# Second-order perturbation theory made rigorous with dressed annihilators: one N–N σ bond and two lone pairs of diaziridine

Diaziridine (CH₄N₂, SMILES C1NN1, with its heavy atoms numbered from the left). Bond lengths in Å: N2–N3 1.45. We keep 6 electrons in 4 delocalized RHF/6-31G orbitals, named by their main parts, and freeze the other 18. Filled in the mean field: 1 = σ(N2–N3), 2 = sp(N2) − sp(N3), 3 = σ(N2–N3) − sp(N2) − sp(N3). Empty: 4 = σ*(N2–N3).

H = Σ h_pq E_pq + ½ Σ (pq|rs) (E_pq E_rs − δ_qr E_ps), where E_pq = a†_p↑ a_q↑ + a†_p↓ a_q↓. It is defined by these rounded integrals, in units of 10 millihartree, with h_pq = h_qp and (pq|rs) = (qp|rs) = (rs|pq). Any others are zero.
h11 = −345, h22 = −287, h33 = −268, h44 = −263, h13 = −7, h24 = −18
(11|11) = 69, (11|22) = 51, (11|33) = 48, (11|44) = 65, (22|22) = 52, (22|33) = 50, (22|44) = 52, (33|33) = 51, (33|44) = 51, (44|44) = 67
(12|12) = 8, (13|13) = 3, (14|14) = 16, (23|23) = 21, (24|24) = 4, (34|34) = 7
(11|13) = 3, (11|24) = 8, (22|13) = −2, (22|24) = 3, (44|13) = 4, (44|24) = 5
(12|14) = 8, (12|23) = −9, (12|34) = 1, (13|24) = −1, (14|23) = −11, (14|34) = 6, (23|34) = −8

Proved bounds are rounded outwards, and the gaps between them come from the printed numbers. Means, estimates and other approximate numbers below are rounded one at a time, so a list of them can miss its exact total in the last digit, and one that shows as zero may just be small.

The aim is to bound the lowest energy E of 6 electrons from below. The plan, which follows Hastings, is to square operators that annihilate the ground state to first order in the repulsion. Write E12 for E_pq with p = 1 and q = 2, n1 = E11, T12 = E12 + E21, a1 = a_1↑ and |A|² = A†A.

## Normal order about the mean field

The mean-field determinant Φ = |2220⟩ has the energy −1096, which is worked out below. Let i and j run over its filled orbitals and a and b over its empty ones, and count holes and excited electrons by x1 = 2 − n1, x2 = 2 − n2, x3 = 2 − n3 and x4 = n4. Then
H = −1096 + F + V + V† + W,
where V = ½ Σ (ia|jb) E_ai E_bj excites two electrons:
V = 8 E41² + 6 E41E43 + 2 E42² + 3.5 E43²
W is the rest of the repulsion, written with operators X_pq (p ≤ q) that give zero on Φ: the de-excitations E_ia, the T_ij and T_ab, and δn_p, which is n_p less its value in Φ. It is Σ (pq|rs) X_pq† X_rs, with a factor ½ on each term in which neither X is a de-excitation. That leaves a one-electron operator F. It is the Fock operator, measured from Φ,
89 x1 + 62 x2 + 45 x3 + 46 x4 + T13 + T24
less the self-repulsion that W gives to a single hole or excited electron, which is ½ Σ_k (ik|kj) or ½ Σ_c (ac|cb), summed over the orbitals on its own side:
F = 49 x1 + 21.5 x2 + 7.5 x3 + 12.5 x4 − 2 T13 + T24

## A trial state

H is small enough to diagonalize numerically, so we use the ground state and its energy to choose a short trial state, allowing up to seven configurations and 26 determinants in all. For an upper bound, mix these configurations, where |↑2↓2⟩ means a†_1↑ a†_2↑ a†_2↓ a†_3↓ a†_4↑ a†_4↓ acting on the vacuum, and so on:
φ1 = |2220⟩
φ2 = |0222⟩
φ3 = |↑2↓2⟩ − |↓2↑2⟩
φ4 = |2202⟩
φ5 = |2022⟩
The determinant |2220⟩ has the energy −2·345 − 2·287 − 2·268 + 69 + 52 + 51 + 4·51 + 4·48 + 4·50 − 2·8 − 2·3 − 2·21 = −1096. By the Slater–Condon rules, the lower triangle of ⟨φi|H + 1096|φj⟩ is
φ1: 0
φ2: 16, 178
φ3: −12, 0, 270
φ4: 7, 3, 6, 110
φ5: 4, 8, 18, 21, 135
Take ψ = 100 φ1 − 9 φ2 + 5 φ3 − 6 φ4 − 2 φ5. Then ⟨ψ|H + 1096|ψ⟩ = −24736 and ⟨ψ|ψ⟩ = 10171, so E ≤ −1096 − 24736/10171 ≤ −1098.43.

For comparison, second-order perturbation theory lowers the energy by Σ (ia|jb)(2 (ia|jb) − (ib|ja))/(ε_a + ε_b − ε_i − ε_j). With the diagonal of the Fock matrix as ε, and one term for each set of orbitals, that is 256/270 + 72/226 + 16/216 + 49/182 ≈ 1.61. It is an estimate, and not a bound in either direction.

## Dropping the rest of the repulsion

W gives zero on Φ, so dropping it costs nothing at first order. But it has to be nonnegative, and the factor ½, or the rounding of the integrals, can spoil that. Add a little of some |X|², and pay for that out of F, using |E_ia|² ≤ x_i + x_a, δn_p² ≤ 2 x_p, and T_pq² ≤ 2 x_p + 2 x_q for two filled or two empty orbitals. Where W has some to spare, it can give to F instead, because an integer q has q² ≥ ±q. We tune these amounts numerically for the best bound, together with the weights of the squares in the next section.

Since the δn add up to zero, δn4 can be eliminated, and an exact Cholesky factorization of the coefficients then shows that
W + 0.5 δn3² + 1.8 T12² + 0.9 T13² + 0.5 T23² + 3.1|E24|² + 0.2|E34|² − 1.5 δn4² ≥ 0.
The terms after W are at most 5.4 x1 + 7.7 x2 + 4 x3 + 1.8 x4, which comes out of F.

## Dressing the annihilators

To first order the ground state is (1 − ½ Σ t_iajb E_ai E_bj) Φ, for some amplitudes t. To that order it is annihilated by a_a + θ_a and by a_i† + θ_i, where
θ_a = Σ t_iajb a_i E_bj (summed over i, j, b) and θ_i = −Σ t_iajb a_a† E_bj (summed over a, j, b).
Square each of these with a weight w_p, and add its partner w_p |θ_p†|², and the same for spin down. The squares contain w_p x_p, which comes out of F. Their cross terms add up to exactly V + V† if
t_iajb = (ia|jb)/(w_i + w_a + w_j + w_b).
What remains is the anticommutator w_p (θ†θ + θθ†), in which the partner has cancelled the terms with six fermion operators. To bound it, expand θ = Σ c_m m, where each m is a different product of three operators that create holes or excited electrons. Each m†m + mm† is at most 1. If m and m′ have no factor in common, m† anticommutes with m′. If they share one or two factors, their cross terms are at most ½ |c c′| or |c c′| times the number of holes and excited electrons in the spin orbitals that they don't share.

The constants add up to the second-order formula with w_a in place of ε_a and −w_i in place of ε_i, so the weights should be as large as F allows. Its coefficients of x, after paying for W, are (43.6, 13.8, 3.5, 10.7). There are as many holes as excited electrons, so a chemical potential can move any amount from one side to the other. Only the sums w_i + w_a matter, and the tightest limit is about w3 + w4 ≤ 14.2. It can be worth exceeding a limit, but then the leftover one-electron operator goes negative, and that is paid for below. To avoid that, some must also be kept back for the cross terms, and a term b T_pq between two filled or two empty orbitals needs the amounts kept back from them to have a product of about b² or more. We alternate between tuning and adjusting what is kept back for the cross terms, and stop after three adjustments. Tuning the weights numerically, together with the changes to W, gives
w1 = 43, w2 = 11, w3 = 5.4, w4 = 5.4
The second-order formula then gives 256/96.8 + 72/59.2 + 16/32.8 + 49/21.6 ≈ 6.62.
With Σ for the sum over the two spins, and rounding up,
θ1 = −(16/96.8) a4†E41 − (6/59.2) a4†E43
43 Σ (θ1†θ1 + θ1θ1†) ≤ 3.24 + 0.73 x1 + 0.73 x3
θ2 = −(4/32.8) a4†E42
11 Σ (θ2†θ2 + θ2θ2†) ≤ 0.33
θ3 = −(6/59.2) a4†E41 − (7/21.6) a4†E43
5.4 Σ (θ3†θ3 + θ3θ3†) ≤ 1.25 + 0.18 x1 + 0.18 x3
θ4 = (16/96.8) a1E41 + (6/59.2) a1E43 + (4/32.8) a2E42 + (6/59.2) a3E41 + (7/21.6) a3E43
5.4 Σ (θ4†θ4 + θ4θ4†) ≤ 1.82 + 1.06 x1 + 0.46 x2 + 1.17 x3

Subtracting all this leaves the one-electron operator
−1.37 x1 + 2.34 x2 − 3.98 x3 + 5.3 x4 − 2 T13 + T24
It is zero in Φ. Filling the lowest eigenvectors of its matrix, with their eigenvalues bounded in exact arithmetic, shows that it is never below −0.26. Hence
E ≥ −1096 − 3.24 − 0.33 − 1.25 − 1.82 − 0.26 = −1102.9

The lower bound is at most 4.47 below the upper bound. Evaluating each nonnegative part in ψ shows where that slack lies.

| part | slack |
| --- | --- |
| the squares of the dressed operators | 2.66 |
| their partners | 0.09 |
| the bounds on the anticommutators | 0.11 |
| the dropped W, and the bounds on the terms added to it | 1.18 |
| the leftover one-electron operator | 0.42 |
| rounding of the total and of the rows above | 0.01 |

We also tried keeping parts of |E14|², |E24|² and |E34|² back from W and dressing them too, but that raised the bound by only about 0.13, so we stay with the simpler proof. For such a try we roughly estimate each de-excitation's gain, and take up to four, in the order of their orbitals, from those whose estimates are over 8% of the largest.

## Result

So −1102.90 ≤ E ≤ −1098.43 is proved for this Hamiltonian. The window is 4.47 wide (about 45 millihartree), against the 2.43 by which the upper bound lies below the mean-field determinant. Diagonalizing in floating point gives E ≈ −1098.45, which isn't part of the proof.

# The same method for 6 electrons in 5 orbitals of crotonaldehyde with its C1–C2–C3–C4 dihedral at 180°

Crotonaldehyde (C₄H₆O, SMILES C/C=C/C=O, with its heavy atoms numbered from the left), with its C1–C2–C3–C4 dihedral at 180°. Bond lengths in Å: C2–C3 1.33; C2–H9 1.08. We keep 6 electrons in 5 localized RHF/6-31G orbitals, and freeze the other 32. Filled in the mean field: 1 = sp(O), 2 = σ(C2–H9), 3 = π(C2–C3). Empty: 4 = π*(C2–C3), 5 = σ*(C2–H9).

H = Σ h_pq E_pq + ½ Σ (pq|rs) (E_pq E_rs − δ_qr E_ps), where E_pq = a†_p↑ a_q↑ + a†_p↓ a_q↓. It is defined by these rounded integrals, in units of 10 millihartree, with h_pq = h_qp and (pq|rs) = (qp|rs) = (rs|pq). Any others are zero.
h11 = −231, h22 = −236, h33 = −190, h44 = −166, h55 = −145, h25 = −14, h34 = −12
(11|11) = 88, (11|22) = 13, (11|33) = 18, (11|44) = 17, (11|55) = 13, (22|22) = 69, (22|33) = 35, (22|44) = 41, (22|55) = 64, (33|33) = 44, (33|44) = 45, (33|55) = 35, (44|44) = 50, (44|55) = 41, (55|55) = 65
(23|23) = 2, (24|24) = 3, (25|25) = 16, (34|34) = 13, (35|35) = 1, (45|45) = 2
(11|34) = −3, (22|34) = 11, (33|25) = 7, (33|34) = −2, (44|25) = 9, (44|34) = 2, (55|25) = −1, (55|34) = 11
(23|24) = 2, (23|35) = 1, (23|45) = 2, (24|35) = 1, (24|45) = 2, (25|34) = 4, (35|45) = 1

The aim is to bound the lowest energy E of 6 electrons from below.

## Normal order about the mean field

The mean-field determinant Φ = |22200⟩ has the energy −853, which is worked out below. Let i and j run over its filled orbitals and a and b over its empty ones, and count holes and excited electrons by x1 = 2 − n1, x2 = 2 − n2, x3 = 2 − n3, x4 = n4 and x5 = n5. Then
H = −853 + F + V + V† + W,
where V = ½ Σ (ia|jb) E_ai E_bj excites two electrons:
V = 1.5 E42² + E42E53 + 8 E52² + 4 E52E43 + 6.5 E43² + 0.5 E53²
W is the rest of the repulsion, written with operators X_pq (p ≤ q) that give zero on Φ: the de-excitations E_ia, the T_ij and T_ab, and δn_p, which is n_p less its value in Φ. That leaves a one-electron operator F. It is the Fock operator, measured from Φ,
81 x1 + 73 x2 + 42 x3 + 24 x4 + 62 x5 − T25
less the self-repulsion that W gives to a single hole or excited electron, which is ½ Σ_k (ik|kj) or ½ Σ_c (ac|cb), summed over the orbitals on its own side:
F = 37 x1 + 37.5 x2 + 19 x3 − 2 x4 + 28.5 x5 − T25

## A trial state

H is small enough to diagonalize numerically, so we use the ground state and its energy to choose a short trial state, allowing up to seven configurations and 26 determinants in all. For an upper bound, mix these configurations, where |2↑↓↑↓⟩ means a†_1↑ a†_1↓ a†_2↑ a†_3↓ a†_4↑ a†_5↓ acting on the vacuum, and so on:
φ1 = |22200⟩
φ2 = |22020⟩
φ3 = |20202⟩
φ4 = |2↑↑↓↓⟩ − 2|2↑↓↑↓⟩ + |2↑↓↓↑⟩ + |2↓↑↑↓⟩ − 2|2↓↑↓↑⟩ + |2↓↓↑↑⟩
φ5 = |20022⟩
φ6 = |20220⟩
The determinant |22200⟩ has the energy −2·231 − 2·236 − 2·190 + 88 + 69 + 44 + 4·13 + 4·18 + 4·35 − 2·2 = −853. By the Slater–Condon rules, the lower triangle of ⟨φi|H + 853|φj⟩ is
φ1: 0
φ2: 13, 72
φ3: 16, 0, 180
φ4: 24, 12, 12, 1650
φ5: 0, 16, 13, 24, 252
φ6: 3, 2, 2, −12, 1, 155
Take ψ = 200 φ1 − 34 φ2 − 17 φ3 − 3 φ4 + 3 φ5 − 3 φ6. Then ⟨ψ|H + 853|ψ⟩ = −165207 and ⟨ψ|ψ⟩ = 41571, so E ≤ −853 − 165207/41571 ≤ −856.97.

For comparison, second-order perturbation theory lowers the energy by Σ (ia|jb)(2 (ia|jb) − (ib|ja))/(ε_a + ε_b − ε_i − ε_j). With the diagonal of the Fock matrix as ε, and one term for each set of orbitals, that is 9/194 + 52/201 + 256/270 + 169/132 + 1/208 ≈ 2.54.

## Dropping the rest of the repulsion

W gives zero on Φ, so dropping it costs nothing at first order. But it has to be nonnegative, and the factor ½, or the rounding of the integrals, can spoil that. Here T23² has the coefficient 1, |E24|² has 3 and each of their cross terms 2, whose square is more than the product. Add a little of some |X|², and pay for that out of F, using |E_ia|² ≤ x_i + x_a, δn_p² ≤ 2 x_p, and T_pq² ≤ 2 x_p + 2 x_q for two filled or two empty orbitals. Where W has some to spare, it can give to F instead, because an integer q has q² ≥ ±q.

Since the δn add up to zero, δn5 can be eliminated, and an exact Cholesky factorization of the coefficients then shows that
W + 1.1 δn3² + 0.4 δn5² + 0.2 T23² + 1.7|E24|² + 3.7|E25|² + 0.9|E35|² + 0.2 T45² − 2.6 δn2² − 1.7 δn4² ≥ 0.
The terms after W are at most 3.2 x2 + 3.5 x3 + 0.4 x4 + 5.8 x5, which comes out of F.

## Dressing the annihilators

The constants add up to the second-order formula with w_a in place of ε_a and −w_i in place of ε_i, so the weights should be as large as F allows. Its coefficients of x, after paying for W, are (37, 34.3, 15.5, −2.4, 22.7). Only the sums w_i + w_a matter, and the tightest limit is about w3 + w4 ≤ 13.1. It can be worth exceeding a limit, but then the leftover one-electron operator goes negative, and that is paid for below. Tuning the weights numerically, together with the changes to W, gives
w1 = 0, w2 = 24, w3 = 4.8, w4 = 4.8, w5 = 24
The second-order formula then gives 9/57.6 + 52/57.6 + 256/96 + 169/19.2 + 1/57.6 ≈ 12.55.
With Σ for the sum over the two spins, and rounding up,
θ2 = −(3/57.6) a4†E42 − (1/57.6) a4†E53 − (16/96) a5†E52 − (4/57.6) a5†E43
24 Σ (θ2†θ2 + θ2θ2†) ≤ 1.84 + 0.37 x2 + 0.48 x3 + 0.69 x4 + 0.63 x5
θ3 = −(4/57.6) a4†E52 − (13/19.2) a4†E43 − (1/57.6) a5†E42 − (1/57.6) a5†E53
4.8 Σ (θ3†θ3 + θ3θ3†) ≤ 4.48 + 0.26 x2 + 0.24 x3 + 0.3 x4 + 0.32 x5
θ4 = (3/57.6) a2E42 + (1/57.6) a2E53 + (4/57.6) a3E52 + (13/19.2) a3E43
4.8 Σ (θ4†θ4 + θ4θ4†) ≤ 4.51 + 0.44 x2 + 0.43 x3 + 0.25 x4 + 0.27 x5
θ5 = (16/96) a2E52 + (4/57.6) a2E43 + (1/57.6) a3E42 + (1/57.6) a3E53
24 Σ (θ5†θ5 + θ5θ5†) ≤ 1.73 + 0.43 x2 + 0.5 x3 + 0.42 x4 + 0.31 x5

Subtracting all this leaves the one-electron operator
37 x1 + 8.8 x2 + 9.05 x3 − 8.86 x4 − 2.83 x5 − T25
It is zero in Φ. Filling the lowest eigenvectors of its matrix, with their eigenvalues bounded in exact arithmetic, shows that it is never below −0.33. Hence
E ≥ −853 − 1.84 − 4.48 − 4.51 − 1.73 − 0.33 = −865.89

The lower bound is at most 8.92 below the upper bound.

| part | slack |
| --- | --- |
| the squares of the dressed operators | 5.85 |
| their partners | 0.29 |
| the bounds on the anticommutators | 0.28 |
| the dropped W, and the bounds on the terms added to it | 2.05 |
| the leftover one-electron operator | 0.44 |
| rounding of the total and of the rows above | 0.01 |

We also tried keeping parts of |E25|² and |E34|² back from W and dressing them too, but that raised the bound by only about 0.01, so we stay with the simpler proof.

## Result

So −865.89 ≤ E ≤ −856.97 is proved for this Hamiltonian. The window is 8.92 wide (about 89 millihartree), against the 3.97 by which the upper bound lies below the mean-field determinant. Diagonalizing in floating point gives E ≈ −857.02, which isn't part of the proof.

# The same method for one N–H σ bond and one N–N σ bond of hydrazine

Hydrazine (H₄N₂, SMILES NN, with its heavy atoms numbered from the left). Bond lengths in Å: N1–N2 1.43; N2–H6 1.02. We keep 4 electrons in 4 localized RHF/cc-pVDZ orbitals, and freeze the other 14. Filled in the mean field: 1 = σ(N1–N2), 2 = σ(N2–H6). Empty: 3 = σ*(N1–N2), 4 = σ*(N2–H6).

H = Σ h_pq E_pq + ½ Σ (pq|rs) (E_pq E_rs − δ_qr E_ps), where E_pq = a†_p↑ a_q↑ + a†_p↓ a_q↓. It is defined by these rounded integrals, in units of 5 millihartree, with h_pq = h_qp and (pq|rs) = (qp|rs) = (rs|pq). Any others are zero.
h11 = −496, h22 = −494, h33 = −310, h44 = −288, h12 = −37, h13 = 45, h14 = −6, h23 = 13, h24 = −52, h34 = 8
(11|11) = 151, (11|22) = 92, (11|33) = 139, (11|44) = 87, (22|22) = 155, (22|33) = 94, (22|44) = 135, (33|33) = 140, (33|44) = 90, (44|44) = 131
(12|12) = 4, (13|13) = 37, (14|14) = 3, (23|23) = 5, (24|24) = 33, (34|34) = 4
(11|12) = 6, (11|14) = −1, (11|23) = −7, (11|24) = 22, (11|34) = −1, (22|12) = 3, (22|13) = −24, (22|14) = 5, (22|23) = −1, (22|24) = 11, (33|12) = 4, (33|14) = −2, (33|23) = −5, (33|24) = 24, (33|34) = 1, (44|12) = 1, (44|13) = −23, (44|14) = 4, (44|24) = 4, (44|34) = 1
(12|13) = −2, (12|14) = 2, (12|23) = −4, (12|24) = 3, (12|34) = −3, (13|14) = −1, (13|24) = −11, (13|34) = −2, (14|23) = −3, (14|24) = −2, (14|34) = −3, (23|24) = −1, (23|34) = 4, (24|34) = 2

The aim is to bound the lowest energy E of 4 electrons from below.

## Normal order about the mean field

The mean-field determinant Φ = |2200⟩ has the energy −1314, which is worked out below. Let i and j run over its filled orbitals and a and b over its empty ones, and count holes and excited electrons by x1 = 2 − n1, x2 = 2 − n2, x3 = n3 and x4 = n4. Then
H = −1314 + F + V + V† + W,
where V = ½ Σ (ia|jb) E_ai E_bj excites two electrons:
V = 18.5 E31² − E31E41 − 11 E31E42 + 1.5 E41² − 3 E41E32 − 2 E41E42 + 2.5 E32² − E32E42 + 16.5 E42²
W is the rest of the repulsion, written with operators X_pq (p ≤ q) that give zero on Φ: the de-excitations E_ia, the T_ij and T_ab, and δn_p, which is n_p less its value in Φ. That leaves a one-electron operator F. It is the Fock operator, measured from Φ,
165 x1 + 159 x2 + 114 x3 + 120 x4 − 28 T12 + T13 + T24 + 8 T34
less the self-repulsion that W gives to a single hole or excited electron, which is ½ Σ_k (ik|kj) or ½ Σ_c (ac|cb), summed over the orbitals on its own side:
F = 87.5 x1 + 79.5 x2 + 42 x3 + 52.5 x4 − 23.5 T12 + T13 + T24 + 7 T34

## A trial state

H is small enough to diagonalize numerically, so we use the ground state and its energy to choose a short trial state, allowing up to seven configurations and 26 determinants in all. For an upper bound, mix these configurations, where |↑↓02⟩ means a†_1↑ a†_2↓ a†_4↑ a†_4↓ acting on the vacuum, and so on:
φ1 = |2200⟩
φ2 = |0220⟩
φ3 = |2002⟩
φ4 = |↑↑↓↓⟩ + |↑↓↑↓⟩ − 2|↑↓↓↑⟩ − 2|↓↑↑↓⟩ + |↓↑↓↑⟩ + |↓↓↑↑⟩
φ5 = |↑↓02⟩ − |↓↑02⟩
φ6 = |0022⟩
φ7 = |2020⟩
The determinant |2200⟩ has the energy −2·496 − 2·494 + 151 + 155 + 4·92 − 2·4 = −1314. By the Slater–Condon rules, the lower triangle of ⟨φi|H + 1314|φj⟩ is
φ1: 0
φ2: 37, 367
φ3: 33, 0, 370
φ4: 66, 48, 48, 4728
φ5: 4, 0, −54, 54, 766
φ6: 0, 33, 37, 66, 0, 741
φ7: 5, 4, 4, −18, 0, 3, 475
Take ψ = 100 φ1 − 10 φ2 − 9 φ3 − φ4 − φ5 + φ6 − φ7. Then ⟨ψ|H + 1314|ψ⟩ = −75408 and ⟨ψ|ψ⟩ = 10197, so E ≤ −1314 − 75408/10197 ≤ −1321.39.

For comparison, second-order perturbation theory lowers the energy by Σ (ia|jb)(2 (ia|jb) − (ib|ja))/(ε_a + ε_b − ε_i − ε_j). With the diagonal of the Fock matrix as ε, and one term for each set of orbitals, that is 1369/558 + 2/564 + 388/558 + 9/570 + 8/564 + 25/546 + 2/552 + 1089/558 ≈ 5.18.

## Dropping the rest of the repulsion

W gives zero on Φ, so dropping it costs nothing at first order. But it has to be nonnegative, and the factor ½, or the rounding of the integrals, can spoil that. Here T12² has the coefficient 2, |E23|² has 5 and each of their cross terms −4, whose square is more than the product. Add a little of some |X|², and pay for that out of F, using |E_ia|² ≤ x_i + x_a, δn_p² ≤ 2 x_p, and T_pq² ≤ 2 x_p + 2 x_q for two filled or two empty orbitals. Where W has some to spare, it can give to F instead, because an integer q has q² ≥ ±q.

Since the δn add up to zero, δn4 can be eliminated, and an exact Cholesky factorization of the coefficients then shows that
W + 0.6 δn3² + 4.2 δn4² + T12² + 1.5|E14|² + 3.6|E23|² + 1.3 T34² − 4.9 δn1² − 8.8 δn2² ≥ 0.
The terms after W are at most −1.4 x1 − 3.2 x2 + 7.4 x3 + 12.5 x4, which comes out of F.

## Dressing the annihilators

The constants add up to the second-order formula with w_a in place of ε_a and −w_i in place of ε_i, so the weights should be as large as F allows. Its coefficients of x, after paying for W, are (88.9, 82.7, 34.6, 40). Only the sums w_i + w_a matter, and the tightest limit is about w2 + w3 ≤ 117.3. It can be worth exceeding a limit, but then the leftover one-electron operator goes negative, and that is paid for below. Tuning the weights numerically, together with the changes to W, gives
w1 = 46, w2 = 37, w3 = 37, w4 = 42
The second-order formula then gives 1369/166 + 2/171 + 388/162 + 9/176 + 8/167 + 25/148 + 2/153 + 1089/158 ≈ 17.83.
With Σ for the sum over the two spins, and rounding up,
θ1 = −(37/166) a3†E31 + (1/171) a3†E41 + (11/162) a3†E42 + (1/171) a4†E31 − (3/176) a4†E41 + (3/162) a4†E32 + (2/167) a4†E42
46 Σ (θ1†θ1 + θ1θ1†) ≤ 5.3 + 0.8 x1 + 1.03 x2 + 1.24 x3 + 1.35 x4
θ2 = (3/162) a3†E41 − (5/148) a3†E32 + (1/153) a3†E42 + (11/162) a4†E31 + (2/167) a4†E41 + (1/153) a4†E32 − (33/158) a4†E42
37 Σ (θ2†θ2 + θ2θ2†) ≤ 3.88 + 0.92 x1 + 0.74 x2 + 1.23 x3 + 1.14 x4
θ3 = (37/166) a1E31 − (1/171) a1E41 − (11/162) a1E42 − (3/162) a2E41 + (5/148) a2E32 − (1/153) a2E42
37 Σ (θ3†θ3 + θ3θ3†) ≤ 4.32 + 1.06 x1 + 1.15 x2 + 0.71 x3 + 0.89 x4
θ4 = −(1/171) a1E31 + (3/176) a1E41 − (3/162) a1E32 − (2/167) a1E42 − (11/162) a2E31 − (2/167) a2E41 − (1/153) a2E32 + (33/158) a2E42
42 Σ (θ4†θ4 + θ4θ4†) ≤ 4.35 + 1.32 x1 + 1.21 x2 + 0.99 x3 + 0.79 x4

Subtracting all this leaves the one-electron operator
38.8 x1 + 41.57 x2 − 6.57 x3 − 6.17 x4 − 23.5 T12 + T13 + T24 + 7 T34
It is zero in Φ. Filling the lowest eigenvectors of its matrix, with their eigenvalues bounded in exact arithmetic, shows that it is never below −0.6. Hence
E ≥ −1314 − 5.3 − 3.88 − 4.32 − 4.35 − 0.6 = −1332.45

The lower bound is at most 11.06 below the upper bound.

| part | slack |
| --- | --- |
| the squares of the dressed operators | 6.10 |
| their partners | 0.17 |
| the bounds on the anticommutators | 0.36 |
| the dropped W, and the bounds on the terms added to it | 2.59 |
| the leftover one-electron operator | 1.83 |
| rounding of the total and of the rows above | 0.01 |

We also tried keeping parts of |E13|² and |E24|² back from W and dressing them too, but that raised the bound by only about 0.41, so we stay with the simpler proof.

## Result

So −1332.45 ≤ E ≤ −1321.39 is proved for this Hamiltonian. The window is 11.06 wide (about 55 millihartree), against the 7.39 by which the upper bound lies below the mean-field determinant. Diagonalizing in floating point gives E ≈ −1321.52, which isn't part of the proof.